A renormalized lower bound for the spin-1 XYZ chain with single-ion anisotropy and a field along x

Each site n ∈ ℤ has a spin Sₙ of length 1 (ħ = 1), and

H = Σₙ [−SˣₙSˣₙ₊₁ − 0.75 SʸₙSʸₙ₊₁ − 0.2 SᶻₙSᶻₙ₊₁ + 2 (Sᶻₙ)² − 0.5 Sˣₙ].

Bound the ground-state energy per site, e, by consistent marginals that a matrix-product tensor compresses.

Bounds are rounded outwards (lower ones down, upper ones up). Gaps come from the printed numbers.

Take the matrix-product state with A(+) = [[4, −2], [2, 0]], A(0) = [[9, 0], [0, 2]] and A(−) = [[4, 2], [−2, 0]]. On the entries 11, 12, 22 of a symmetric M, its transfer map M → ΣAMAᵀ is [[113, 0, 8], [0, 10, 0], [8, 0, 4]], with leading eigenvalue (117 + √12137)/2 ≈ 113.58. Contracting with the fixed point [[0.932, 0], [0, 0.068]] (shown rounded) on both sides gives ⟨SˣₙSˣₙ₊₁⟩ = 0.7994, ⟨SʸₙSʸₙ₊₁⟩ = 0.1032, ⟨SᶻₙSᶻₙ₊₁⟩ = −0.0395, ⟨(Sᶻₙ)²⟩ = 0.2905 and ⟨Sˣₙ⟩ = 0.8917, so e ≤ −0.7337. Bond dimension χ = 16 gives e ≤ −0.740493. The best product state found has −0.698320, which puts the correlation energy at about 0.042173. Gaps to −0.740493, in brackets below, are fractions of that.

Minimizing the energy over density matrices of a window whose left and right marginals agree gives e ≥ −0.813 on 2 sites (172%), −0.752 on 3 (27%), −0.7428 on 4 (5.5%) and −0.74103 on 5 (1.3%), the last in 7 s.

Beyond four sites, keep only ω = (1⊗W⊗1)ρ(1⊗W⊗1)ᵀ, of side 9χ², where W sends the inner spins to the product of their matrices: ++ → [[12, −8], [8, −4]], +0 → [[36, −4], [18, 0]], +− → [[20, 8], [8, 4]], 0+ → [[36, −18], [4, 0]], 00 → [[81, 0], [0, 4]], 0− → [[36, 18], [−4, 0]], −+ → [[20, −8], [−8, 4]], −0 → [[36, 4], [−18, 0]], −− → [[12, 8], [−8, −4]], and so on. If R and L multiply in one more spin's matrix on the right and on the left, the next length's ω′ ⪰ 0 has tr_right ω′ = (1⊗R)ω(1⊗R)ᵀ and tr_left ω′ = (L⊗1)ω(L⊗1)ᵀ. The state is also averaged over the rotation by π about x, which the four-site ρ must respect. The true state meets all these conditions whatever the tensor, so each entry below is a lower bound on e. A column ends when it stalls, closes the gap or grows costly.

sites | side of ρ | the tensor above | a χ = 3 tensor with energy −0.740489
6 | 729 | −0.74070 (0.49%), 0.2 s | −0.74064 (0.35%), 1 s
8 | 6561 | −0.740576 (0.20%), 0.4 s | −0.740507 (0.033%), 3 s
12 | 3¹² | −0.740567 (0.18%), 0.7 s | −0.740497 (0.0095%), 7 s
16 | 3¹⁶ | −0.740567 (0.18%), 0.9 s | −0.740497 (0.0095%), 11 s

Compression leaves a gap of 0.000004 at best in this table, 134 times smaller than the 0.000537 of five full sites. A random χ = 2 tensor gives −0.74061 (0.28%) on 12 sites. Altogether −0.740497 ≤ e ≤ −0.740493. The lower bound comes from the table's entry for 16 sites and χ = 3, and the upper from the state with χ = 16, by separate certificates that are not printed.

uncertified mean | optimum on 16 sites, χ = 3 | a trial state of large χ
SˣₙSˣₙ₊₁ | 0.7953 | 0.7953
SʸₙSʸₙ₊₁ | 0.1212 | 0.1212
SᶻₙSᶻₙ₊₁ | −0.0471 | −0.0471
(Sᶻₙ)² | 0.2879 | 0.2879
Sˣₙ | 0.8791 | 0.8791